Completing the square for a Coulomb-plus-linear potential in three dimensions

(a) A particle in three dimensions has H = −∇² + V with V = 2r − 16/r (ħ²/2m = 1). E₀ is its lowest energy. Bound E₀ from below by factorizing H, and from above by a trial state.
(b) As in (a), with V = 4r − 16/r.
(c) As in (a), with V = 9r − 16/r.

Bounds are rounded outwards (lower ones down, upper ones up). Gaps, and the percentages by which bounds miss, come from the rounded numbers as printed.

(a) The ground state has no node, so work among radial states. Here ∇²ψ = ψ″ + 2ψ′/r, with weight r².

For real W(r), integrating ‖ψ′ + Wψ‖² by parts gives H = A†A + U, with A = d/dr + W and U = V + div W − W², where div W = W′ + 2W/r (it is enough to treat ψ that vanish near r = 0). As A†A ≥ 0, E₀ ≥ inf U, and a number lies under U if the difference can be written with no negative term.

With W = a, U = 2r − a² + (2a − 16)/r, and inf U is largest near a = 8.02. For W = 801/100,
  div W = 801/(50r) and W² = 641601/10000
  U = 2r − 641601/10000 + 1/(50r)
  r(U + 1913/30) = 2r² − 11803r/30000 + 1/50 = 2(r − 1/10)² + 197r/30000 ≥ 0
so E₀ ≥ −1913/30 > −63.767.

Upper bound. The mean energy of any trial state is at least E₀. The state ψ = e^(−ar) has ⟨rⁿ⁺¹⟩/⟨rⁿ⟩ = (n + 3)/(2a), and kinetic energy a². So ⟨H⟩ = a² + 3/a − 16a, which has a minimum near a = 8.02, and a = 8 gives E₀ ≤ 64 + 3/8 − 128 = −509/8 = −63.625.

So −63.767 ≤ E₀ ≤ −63.625, a gap of 0.22% of the kinetic energy (64.4). Numerically (uncertified) E₀ ≈ −63.6257. On the same scale the lower bound misses it by 0.22%, and the upper by 0.0011%. In the numerical state, ⟨A†A⟩ makes up under 1% of E₀ + 1913/30 and ⟨U + 1913/30⟩ the rest.

(b) With W = a, U = 4r − a² + (2a − 16)/r, and inf U is largest near a = 8.03. For W = 161/20,
  div W = 161/(10r) and W² = 25921/400
  U = 4r − 25921/400 + 1/(10r)
  r(U + 1017/16) = 4r² − 31r/25 + 1/10 = 4(r − 31/200)² + 39/10000 ≥ 0
so E₀ ≥ −1017/16 > −63.57.

Upper bound. The state ψ = e^(−ar) has ⟨rⁿ⁺¹⟩/⟨rⁿ⟩ = (n + 3)/(2a), and kinetic energy a². So ⟨H⟩ = a² + 6/a − 16a, which has a minimum near a = 8.05, and a = 8 gives E₀ ≤ 64 + 3/4 − 128 = −253/4 = −63.25.

So −63.57 ≤ E₀ ≤ −63.25, a gap of 0.49% of the kinetic energy (64.7). Numerically (uncertified) E₀ ≈ −63.253. On the same scale the lower bound misses it by 0.49%, and the upper by 0.0046%. In the numerical state, ⟨A†A⟩ makes up under 1% of E₀ + 1017/16 and ⟨U + 1017/16⟩ the rest.

(c) With W = a, U = 9r − a² + (2a − 16)/r, and inf U is largest near a = 8.07. For W = 81/10,
  div W = 81/(5r) and W² = 6561/100
  U = 9r − 6561/100 + 1/(5r)
  r(U + 18883/300) = 9r² − 8r/3 + 1/5 = 9(r − 4/27)² + 1/405 ≥ 0
so E₀ ≥ −18883/300 > −62.944.

Upper bound. The state ψ = e^(−ar) has ⟨rⁿ⁺¹⟩/⟨rⁿ⟩ = (n + 3)/(2a), and kinetic energy a². So ⟨H⟩ = a² + 27/(2a) − 16a, which has a minimum near a = 8.10, and a = 49/6 gives E₀ ≤ 2401/36 + 81/49 − 392/3 < −62.319.

So −62.944 ≤ E₀ ≤ −62.319, a gap of 0.95% of the kinetic energy (65.6). Numerically (uncertified) E₀ ≈ −62.3268. On the same scale the lower bound misses it by 0.94%, and the upper by 0.012%. In the numerical state, ⟨A†A⟩ makes up 1% of E₀ + 18883/300 and ⟨U + 18883/300⟩ the other 99%.